The monomer–dimer gas on a three-dimensional net with coordination 3, 4, 5 and 6

The infinite net has sites A, B, C and D in each cell (r₁,r₂,r₃). The bonds are A–B, A–B(0,−1,0), A–D(−1,0,−1), B–C, B–C(−1,0,0), B–C(0,0,−1), B–D, C–D, C–D(0,1,0) and their translates, where a bare letter means cell 0. Dimers cover bonds, no two sharing a site, with activity z = 1/4. Bound the pressure p = lim (ln Z)/N per site.

Bounds are rounded outwards (lower ones down, upper ones up). Gaps and percentages come from the printed numbers.

By Heilmann–Lieb the matching polynomial's roots are real, with squares x ≤ 4(6 − 1) = 20. So p is the mean of g(x) = ½ ln(1 + (1/4)x), whose derivatives alternate in sign. By Godsil, ⟨xᵏ⟩ counts closed walks of length 2k on the tree of self-avoiding paths.

From A, the paths of 1, 2, … steps number 3, 13, 47, 178, 602, and the closed walks of 2, 4, … steps 3, 3² + 2×5 + 3 = 22, 3³ + 2×3×13 + 2×5² + 3² + 47 = 211, then 2289 and 26614.
From B, the paths of 1, 2, … steps number 6, 19, 72, 248, 919, and the closed walks of 2, 4, … steps 6, 6² + 2×2 + 3×4 + 3 = 55, 6³ + 2×6×19 + 2×2² + 3×4² + 3² + 72 = 581, then 6626 and 79321.
From C, the paths of 1, 2, … steps number 5, 21, 65, 248, 866, and the closed walks of 2, 4, … steps 5, 5² + 3×5 + 2×3 = 46, 5³ + 2×5×21 + 3×5² + 2×3² + 65 = 493, then 5687 and 68618.
From D, the paths of 1, 2, … steps number 4, 15, 60, 202, 735, and the closed walks of 2, 4, … steps 4, 4² + 2 + 5 + 2×4 = 31, 4³ + 2×4×15 + 2² + 5² + 2×4² + 60 = 305, then 3360 and 39455.
With one ring of 3 bonds per cell, the mean first departs from that on the tree of all non-reversing paths at k = 3: 399 − 6×1/4 = 795/2.

For k = 0, 1, …, the moments mₖ = ⟨xᵏ⟩ begin 1, 9/2, 77/2, 795/2, 8981/2, 53502, 1320881/2, 8362236. The means of (20 − x)xᵏ begin 31/2, 103/2, 745/2, 6919/2, 36308, 819199/2.

A Gauss, Radau or Lobatto rule replaces the spectrum by a few weighted nodes with the same moments up to order K, fixing none, one or both ends of x's range as nodes. The others are the roots of a polynomial that is orthogonal under the weight which vanishes at those ends. The rule integrates a Hermite interpolant of g, whose remainder has one sign, so rules with a node at 0 give lower bounds and the others upper bounds.
K = 1: Lobatto gives (31/40) g(0) + (9/40) g(20), so p ≥ 0.201.
   Gauss gives g(9/2), so p ≤ 0.377.
K = 2: Radau gives (73/154) g(0) + (81/154) g(77/9), so p ≥ 0.300.
   Radau gives (961/1034) g(103/31) + (73/1034) g(20) ≈ 0.2810 + 0.0632, so p ≤ 0.345.
K = 3: Lobatto gives 0.4190 g(0) + 0.5577 g(745/103) + 0.02331 g(20) ≈ 0 + 0.2879 + 0.0209, so p ≥ 0.308.
   Gauss, from the roots of 73x² − 897x + 1226, gives 0.6796 g(1.566) + 0.32044 g(10.721) ≈ 0.1123 + 0.2088, so p ≤ 0.322.
K = 4: Radau, from the roots of 613x² − 9807x + 29756, gives 0.3100 g(0) + 0.47466 g(4.0691) + 0.2153 g(11.93) ≈ 0 + 0.1665 + 0.1488, so p ≥ 0.3153.
   Radau, from the roots of 2081x² − 22959x + 26272, gives 0.62979 g(1.2967) + 0.36251 g(9.7360) + 0.007697 g(20) ≈ 0.08842 + 0.22362 + 0.00690, so p ≤ 0.3190.
K = 5: Lobatto, from the roots of 52544x² − 774931x + 2075453, gives 0.2851 g(0) + 0.46045 g(3.5169) + 0.2519 g(11.23) + 0.002574 g(20) ≈ 0 + 0.1452 + 0.1684 + 0.0023, so p ≥ 0.3159.
   Gauss, from the roots of 60x³ − 1187x² + 5703x − 3814, gives 0.50400 g(0.79505) + 0.34354 g(6.3027) + 0.15246 g(12.686) ≈ 0.0457 + 0.1625 + 0.1089, so p ≤ 0.3171.
K = 6: Radau, from the roots of 781870x³ − 18366974x² + 120695681x − 190421953, gives 0.2291 g(0) + 0.395605 g(2.30970) + 0.262558 g(7.99890) + 0.1127328 g(13.18249) ≈ 0 + 0.090157 + 0.144213 + 0.082159, so p ≥ 0.31652.
   Radau, from the roots of 7888810x³ − 146225562x² + 641254453x − 377220689, gives 0.4740136 g(0.693957) + 0.3437668 g(5.65322) + 0.1813676 g(12.1886) + 0.0008520086 g(20) ≈ 0.03792 + 0.15143 + 0.12678 + 0.00076, so p ≤ 0.31689.

Gaps are relative to the last row's midpoint, p ≈ 0.317, and some odd K are skipped.
K | p ≥ | p ≤ | gap/p
6 | 0.31652 | 0.31689 | 0.12%
7 | 0.31658 | 0.31671 | 0.041%
8 | 0.316646 | 0.316685 | 0.012%
10 | 0.3166587 | 0.3166631 | 0.0014%
12 | 0.31666018 | 0.31666068 | 0.00016%
13 | 0.31666026 | 0.31666043 | 5.4×10⁻⁵%
These rules and 13 exact moments took 4 s. The Mayer series begins 9/16 − 77/128 + 265/256 − 8981/4096 ≈ −1.197, with growing terms. Over a range of z, K = 8 gives:
z | p ≥ | p ≤
1/16 | 0.113770 | 0.113771
1/8 | 0.196052 | 0.196054
1/4 | 0.316646 | 0.316685
1/2 | 0.47821 | 0.47870
1 | 0.6780 | 0.6813
5/2 | 0.988 | 1.007

The covered share of the sites is ρ = ⟨zx/(1 + zx)⟩. Its derivatives in x alternate too, and the rules without the top node are Padé approximants. These are the first few.
ρ ≤ 9z/(2 + 9z) ≤ 0.5295
ρ ≥ 81z/(18 + 154z) ≥ 0.3584
ρ ≤ (657z + 2452z²)/(146 + 1794z + 2452z²) ≤ 0.4247
ρ ≥ (5517z + 41062z²)/(1226 + 19614z + 59512z²) ≥ 0.4006
ρ ≤ (540z + 6063z² + 7628z³)/(120 + 2374z + 11406z² + 7628z³) ≤ 0.4097
K = 13 gives 0.4072184 ≤ ρ ≤ 0.4072207. The Bethe approximation, which ignores rings, gives p ≈ 0.31686, and that lies 0.063% of p above the upper bound.